Stability against breakup of charges (+2, +2, −1, −1, −2) of masses (5, 1.5, 1.5, 1, 1) in a plane

Five point charges move in a continuous plane, with H = Σ pᵢ²/2mᵢ + Σᵢ<ⱼ qᵢqⱼ/rᵢⱼ and ħ = 1. Particles 1 to 5 have charges +2, +2, −1, −1, −2 and masses 5, 1.5, 1.5, 1, 1. E is the bottom of the spectrum, at zero total momentum. Labels such as 13 name groups of particles. Is there a bound state, and by how much?

All bounds are rounded outwards (lower ones down, upper ones up), with T rounded up. Percentages come from the printed numbers and, except the first trial function's, are rounded down.

By the HVZ theorem the continuum starts at the lowest breakup into two fragments. A trial energy proves binding only against lower bounds on those. A fragment with no attraction counts as 0, and a pair with attraction −g/r and ν = 1/mᵢ + 1/mⱼ has −2g²/ν. Triples are bounded below by a verified local energy (Barta) or by their pairs, and quadruples by a splitting into triples. Upper bounds come from Gaussians or from their own breakups. Rounded outwards:
13: g = 2, ν = 13/15, energy [−9.231, −9.230]
14: g = 2, ν = 1.2, energy [−6.667, −6.666]
15: g = 4, ν = 1.2, energy [−26.667, −26.666]
23: g = 2, ν = 4/3, energy −6
24: g = 2, ν = 5/3, energy −4.8
25: g = 4, ν = 5/3, energy −19.2
123: [−9.246, −9.230], not shown to be below its pair 13
124: [−6.680, −6.666], not shown to be below its pair 14
125: [−27.667, −27.479], at least 3.0% below its pair 15
134: [−11.996, −11.939], at least 29% below its pair 13
135: [−26.809, −26.703], at least 0.13% below its pair 15
145: [−26.752, −26.666], not shown to be below its pair 15
234: [−8.189, −8.152], at least 35% below its pair 23
235: [−19.287, −19.211], at least 0.057% below its pair 25
245: [−19.251, −19.200], not shown to be below its pair 25
1234: [−15.115, −14.030]
1235: [−39.971, −34.762]
1245: [−37.158, −33.047]
1345: [−26.901, −26.703]
2345: [−19.355, −19.211]

The breakups are:
fragments | their charges | energy
234 + 15 | 0, 0 | [−34.856, −34.818]
1235 + 4 | +1, −1 | [−39.971, −34.762]
1245 + 3 | +1, −1 | [−37.158, −33.047]
145 + 23 | −1, +1 | [−32.752, −32.666]
135 + 24 | −1, +1 | [−31.609, −31.503]
134 + 25 | 0, 0 | [−31.196, −31.139]
245 + 13 | −1, +1 | [−28.482, −28.430]
125 + 34 | +2, −2 | [−27.667, −27.479]
1345 + 2 | −2, +2 | [−26.901, −26.703]
235 + 14 | −1, +1 | [−25.954, −25.877]
2345 + 1 | −2, +2 | [−19.355, −19.211]
1234 + 5 | +2, −2 | [−15.115, −14.030]
123 + 45 | +3, −3 | [−9.246, −9.230]
124 + 35 | +3, −3 | [−6.680, −6.666]
345 + 12 | −4, +4 | 0
The threshold is in [−39.971, −34.818]. If the lowest breakup has oppositely charged fragments, their 1/r tail binds them. So it's enough to get below the breakups whose fragments aren't oppositely charged, which lie at or above −34.856 (234 + 15).

A first trial function is exp(−Σ aᵢⱼrᵢⱼ²), with a₁₃ = 0.056, a₁₄ = 0.034, a₁₅ = 17, a₂₃ = 3.1, a₂₄ = 1.0, a₂₅ = 0.061 and the rest zero. Its kinetic energy is Σaν ≈ (0.056 × 13/15 + 0.034 × 1.2 + 17 × 1.2 + 3.1 × 4/3 + 1.0 × 5/3 + 0.061 × 5/3) ≈ 26.4. Each ⟨1/r⟩ is √(2π/Ω), where Ω is the pair's resistance in a network of conductances aᵢⱼ: Ω₁₂ = 6.726, Ω₁₃ = 6.807, Ω₁₄ = 7.258, Ω₁₅ = 0.05870, Ω₂₃ = 0.3190, Ω₂₄ = 0.9744, Ω₂₅ = 6.737, Ω₃₄ = 1.286, Ω₃₅ = 6.818, Ω₄₅ = 7.271. The potential energy is 4 × 0.9665 − 2 × 0.9608 − 2 × 0.9304 − 4 × 10.35 − 2 × 4.438 − 2 × 2.539 − 4 × 0.9657 + 2.210 + 2 × 0.9600 + 2 × 0.9296 ≈ −53.1. The total, about −26.7, is 33% short of −39.971.

Sums of such Gaussians, with every aᵢⱼ locally optimized as a random search adds terms, under a growing cap on their widths, give in ball arithmetic the upper bounds U. Margins are relative, and rounded down.
Gaussians | U | margin below −39.971 | below −34.818 (no proof) | seconds
1 | −26.8 | −33.0% | −23.1% | 0.05
4 | −33.1 | −17.2% | −4.94% | 0.3
12 | −34.4 | −14.0% | −1.21% | 0.9
35 | −36.958 | −7.54% | 6.14% | 2.0
100 | −37.397 | −6.44% | 7.40% | 5.1
300 | −37.502 | −6.18% | 7.70% | 24

U first passes −34.856 with 35 Gaussians, so the system is bound. But U doesn't get below −39.971, so no least binding energy is proved. A separate splitting of H into triples gives E ≥ −47.54, so the binding energy is at most 12.8.

In the last trial state (⟨1/r⟩ is rounded so as to raise the energy, and ⟨r⟩ is uncertified):
pairs | qᵢqⱼ | ⟨1/r⟩ | ⟨r⟩ | ⟨r⟩ of the pair alone
12 | +4 | 4.0595 | 0.358 | –
13 | −2 | 5.8814 | 0.347 | 0.217
14 | −2 | 4.0775 | 0.480 | 0.300
15 | −4 | 11.189 | 0.192 | 0.150
23 | −2 | 5.2728 | 0.361 | 0.333
24 | −2 | 4.0550 | 0.480 | 0.417
25 | −4 | 6.4105 | 0.321 | 0.208
34 | +1 | 2.9353 | 0.560 | –
35 | +2 | 4.1426 | 0.395 | –
45 | +2 | 3.2544 | 0.514 | –
Its potential energy is thus V ≤ −75.004, and its kinetic energy is found to be T ≤ 22.113/m₁ + 9.1124/m₂ + 6.2378/m₃ + 2.9322/m₄ + 19.915/m₅. For other masses the same state, best dilated, gives E ≤ −V²/(4T). That proves binding if it's below each breakup whose fragments don't have opposite charges, since a 1/r tail binds any that do. For a fragment of three or more, lighter particles keep the lower bound, and ones f times as heavy at worst multiply it by f. For example:
change | T | E ≤ | those breakups ≥ | verdict
m₁ × 0.8 | 38.609 | −36.42 | −33.79 (15 + 234) | bound
m₁ × 1.25 | 36.619 | −38.40 | −35.78 (15 + 234) | bound
m₂ × 0.8 | 39.022 | −36.04 | −34.86 (15 + 234) | bound
m₂ × 1.25 | 36.289 | −38.75 | −36.91 (15 + 234) | bound
m₃ × 0.8 | 38.543 | −36.48 | −34.86 (15 + 234) | bound
m₃ × 1.25 | 36.672 | −38.35 | −36.91 (15 + 234) | bound
m₄ × 0.8 | 38.237 | −36.78 | −34.86 (15 + 234) | bound
m₄ × 1.25 | 36.917 | −38.09 | −36.91 (15 + 234) | bound
m₅ × 0.8 | 42.483 | −33.10 | −30.26 (15 + 234) | bound
m₅ × 1.25 | 33.521 | −41.95 | −40.19 (15 + 234) | bound